Closed-walk bounds for the Kitaev model on a modulated hyperoctagon lattice, K = (3, 2)

Spins 1/2, with their three Pauli matrices Γ, sit on an infinite hyperoctagon lattice with a periodic pattern of couplings. Its 3D cell has four sites (A1 to A4), and A3(0,0,1) is A3 shifted by (0,0,1) cells. Each cell's six bonds form two symmetry classes:
class 1, K₁ = 3: A1–A2, A3–A4 (making dimers)
class 2, K₂ = 2: A1–A3(0,0,1), A1–A4(0,1,1), A2–A3, A2–A4(−1,0,0) (making chains)
A site uses a different Γ for each of its bonds in H = Σ K ΓᵢΓⱼ. Bound the ground-state energy per site, e, without assuming a flux sector.

Bounds are rounded outwards (lower ones down, upper ones up). Gaps come from the printed bounds.

Kitaev's mapping turns H into free Majorana fermions with conserved bond signs uᵢⱼ = −uⱼᵢ = ±1. For the best signs, e = −⟨|ε|⟩/2, averaged over the eigenvalues ε of Mᵢⱼ = iKuᵢⱼ. Row sums show |ε| ≤ 7. The moments μₙ = ⟨εⁿ⟩ count closed walks, and odd loops cancel against their reverses. Let w₁, w₂, w₃, w₄ be the mean product of iu around these loops, from −1 (π flux) to 1:
w₁: A1–A2–A3–A4–A2(1,0,0)–A1(1,0,0)–A3(1,0,1)–A2(1,0,1)–A4(0,0,1)–A3(0,0,1), four decagons a cell
w₂: A1–A3(0,0,1)–A4(0,0,1)–A2(1,0,1)–A3(1,0,1)–A1(1,0,0)–A4(1,1,1)–A3(1,1,1)–A2(1,1,1)–A4(0,1,1), two decagons a cell
w₃: A1–A2–A3–A4–A2(1,0,0)–A1(1,0,0)–A3(1,0,1)–A2(1,0,1)–A1(1,0,1)–A4(1,1,2)–A3(1,1,2)–A1(1,1,1)–A2(1,1,1)–A4(0,1,1), two 14-site loops a cell
w₄: A1–A2–A3–A4–A2(1,0,0)–A3(1,0,0)–A1(1,0,−1)–A4(1,1,0)–A3(1,1,0)–A2(1,1,0)–A1(1,1,0)–A3(1,1,1)–A2(1,1,1)–A4(0,1,1), four 14-site loops a cell
With ΣK² = 17 at A1,
  μ₂ = 17
  μ₄ = 465
  μ₆ = 14753
  μ₈ = 503713
  μ₁₀ = 17979057 + 103680w₁ + 23040w₂
  μ₁₂ = 661277553 + 13685760w₁ + 3317760w₂
  μ₁₄ = 24857364801 + 1138717440w₁ + 294819840w₂ + 2612736w₃ + 2322432w₄

Cauchy–Schwarz gives e ≥ −√μ₂/2 ≥ −2.0616. An even polynomial that touches t = |ε| from above at 5/2 and 6 uses more:
  314100 + 76981t² − 1592t⁴ + 16t⁶ − 294780t = (2t − 5)²(t − 6)²(349 + 68t + 4t²) ≥ 0.
Averaging gives 294780⟨|ε|⟩ ≤ 1118545 for any flux. So e ≥ −223709/117912 > −1.8973.

For a trial sector, take u = 1 along each bond as listed, but −1 on A1–A3(0,0,1), repeated in every cell. Then w₁ = 1, w₂ = 1, w₃ = 1 and w₄ = 1, and this sector has μ₄ = 465 and μ₆ = 14753. Hölder's inequality gives e ≤ −√(μ₂³/μ₄)/2 ≤ −1.6252, and polynomials under |ε| of degree 8, 12, 16, 20 and 32 give −1.7626, −1.8186, −1.8320, −1.8387 and −1.8468. An uncertified band sum is −1.8521.

Any even polynomial above |ε| on [0, 7] bounds e from below once every loop is given its worst flux. A linear program picks one of each degree, and Sturm's theorem checks it. The last two columns describe the uncertified optimum, and like the gap they use the loop relations.
degree | loop types | e ≥ | with loop relations | relative gap to −1.8468 | touches at t | w₁, w₂, w₃, w₄
2 | 0 | −2.0616 | −2.0616 | 12% | 4.1 | –
4 | 0 | −1.9603 | −1.9603 | 6.1% | 3.4, 7.0 | –
6 | 0 | −1.8955 | −1.8955 | 2.6% | 2.4, 5.7 | –
8 | 0 | −1.8808 | −1.8808 | 1.8% | 2.1, 5.4, 7.0 | –
10 | 2 | −1.8725 | −1.8725 | 1.4% | 1.9, 4.8, 6.3 | 1, 1
12 | 2 | −1.8688 | −1.8688 | 1.2% | 1.8, 4.3, 5.9, 7.0 | 1, 1
14 | 4 | −1.8646 | −1.8646 | 0.96% | 1.6, 3.5, 5.4, 6.6 | 1, 1, 1, 1
16 | 11 | −1.8641 | −1.8618 | 0.81% | 1.4, 3.1, 5.2, 6.3, 7.0 | 1, 1, 1, 1
18 | 29 | −1.8637 | −1.8596 | 0.69% | 1.2, 2.8, 4.9, 5.9, 6.7 | 1, 1, 1, 1
20 | 53 | −1.8637 | −1.8584 | 0.63% | 1.1, 2.6, 4.7, 5.6, 6.5, 7.0 | 1, 1, 1, 1
The 1878 loop relations at degree 20 are among the linear inequalities that follow when two loops' signs fix that of a third.

The best lower bound is the table's entry for degree 20 with loop relations, from a separate polynomial that isn't printed. So −1.8584 ≤ e ≤ −1.8468. At degree 20 with the loop relations, w₁ ≤ −0.56 would force e ≥ −1.8467, so over 22% of those decagons have zero flux. The 0.0116 between the bounds is too wide for this energy argument to fix the sign of w₁, w₂ or w₃. Only w₁, w₂ and w₃ were tested in this way.